14 repelling beads joined by 21 springs into a Möbius ladder with 7 rungs

Classical beads a to n move in a plane. Each of the springs ab, ah, aj, bc, bn, cd, cj, de, dn, ef, em, fg, fl, gh, gk, hi, ij, ik, kl, lm, mn has the energy r²/2, and each of the 91 pairs of beads adds 1/r, r being their distance. Springs can cross. Enclose the lowest energy E₀.

Bounds are rounded outwards (lower ones down, upper ones up), the best c down, and energies in other dimensions up. Unless stated otherwise, gaps come from the printed bounds, and shares of the gap are rounded so that they add up.

For any w > 0, 1/r ≥ m(w) − wr²/2 with m = (3/2)w^(1/3), and equality at w = 1/r³. Giving each pair a weight w leaves Σ m(w) plus a quadratic form in the positions, with the matrix Ω = L − L(w), where L is the springs' graph Laplacian and L(w) that of the weights. So Ω ⪰ 0 proves E₀ ≥ Σ m(w).

Equal weights. The degrees are 3, 3, 3, 3, 3, 3, 3, 3, 3, 3, 3, 3, 3, 3, and det(λ − L) = λ(λ − 6)(λ³ − 7λ² + 14λ − 7)²(λ³ − 11λ² + 38λ − 41)². Its lowest nonzero root, 0.753, must cover the eigenvalue 14w of L(w), so w = 0.05378 (rounded down) and E₀ ≥ 51.52.

Paths. There are 21, 28, 28, 14 pairs at graph distances D = 1, 2, 3, 4. Try w = c/D³. By Cauchy–Schwarz a pair's r² is at most D times the sum of r² along a shortest path, so it loads each spring there by c/D², shared equally among such paths. The loads, divided by c, are
ab ah bn cd cj de ef fg gh ij ik kl lm mn: 1 + 3/4 + 5/9 + (16/5)/16 = 2.5056
aj bc dn em fl gk hi: 1 + 2/4 + 2/9 + (8/5)/16 = 1.8222
Loads up to 1 keep Ω ⪰ 0, so c ≈ 0.3991. The unrounded c gives m ≈ 1.1044, 0.5522, 0.3681, 0.2761 and E₀ ≥ 52.82. Testing Ω directly allows c = 0.5216, for 57.75.

Free weights. E is convex in the Gram matrix of the beads, so its minimum in 13 dimensions is easy to find, and its unrounded distances give the best w, here rounded down.
pairs | D | r | w | m | r in 2D
ab ah bn cd cj de ef fg gh ij ik kl lm mn | 1 | 1.503 | 0.294 | 0.9974 | 1.22–1.87
aj bc dn em fl gk hi | 1 | 1.161 | 0.638 | 1.2913 | 0.91–0.97
ac ai bd bj cn dm el en fk fm gi gl hj hk | 2 | 1.864 | 0.154 | 0.8040 | 1.07–2.55
ag an bh bm ce ci df dj eg fh il jk km ln | 2 | 2.715 | 0.0499 | 0.5522 | 2.17–3.37
ad ak be bi ch cm dl ek fi fn gj gm hl jn | 3 | 2.866 | 0.0424 | 0.5231 | 1.85–3.79
af am bg bl cf ck dg di eh ej hn im jl kn | 3 | 3.405 | 0.0253 | 0.4404 | 2.61–4.27
ae al bf bk cg cl dh dk ei fj gn hm in jm | 4 | 3.449 | 0.0243 | 0.4345 | 2.57–4.40
Ω has the diagonal 1.182, 1.182, 1.182, 1.182, 1.182, 1.182, 1.182, 1.182, 1.182, 1.182, 1.182, 1.182, 1.182, 1.182, and exact elimination finds only the positive pivots 1.18, 0.761, 1.07, 0.745, 0.553, 0.396, 0.169, 0.01, 0.762, 0.03, 0.133, 0.02, 0.01. So E₀ ≥ 61.56. Weights of 14 digits (0.02 s) give 61.59, and with the best of 150 descents in 2D,
61.59 ≤ E₀ ≤ 64.19.

Relative to the upper bound, the gap is 20% with equal weights, 18% with paths, 10% with the best c and 4.1% with free weights. The relaxed optimum spans 4 dimensions (numerically), with Σx² = 20.4, 20.4, 2.36, 2.36 along its principal axes. The trial has Σx² = 25.9, 24.3. Of the gap, from unrounded values, 6.9% is the quadratic form Ω, and the tangents lose 93.1%, led by the rows of ac (29.6%), ab (16.3%) and aj (14.3%). The best energies found in 1D (90.21) and in 3D (62.23) obey the same bound.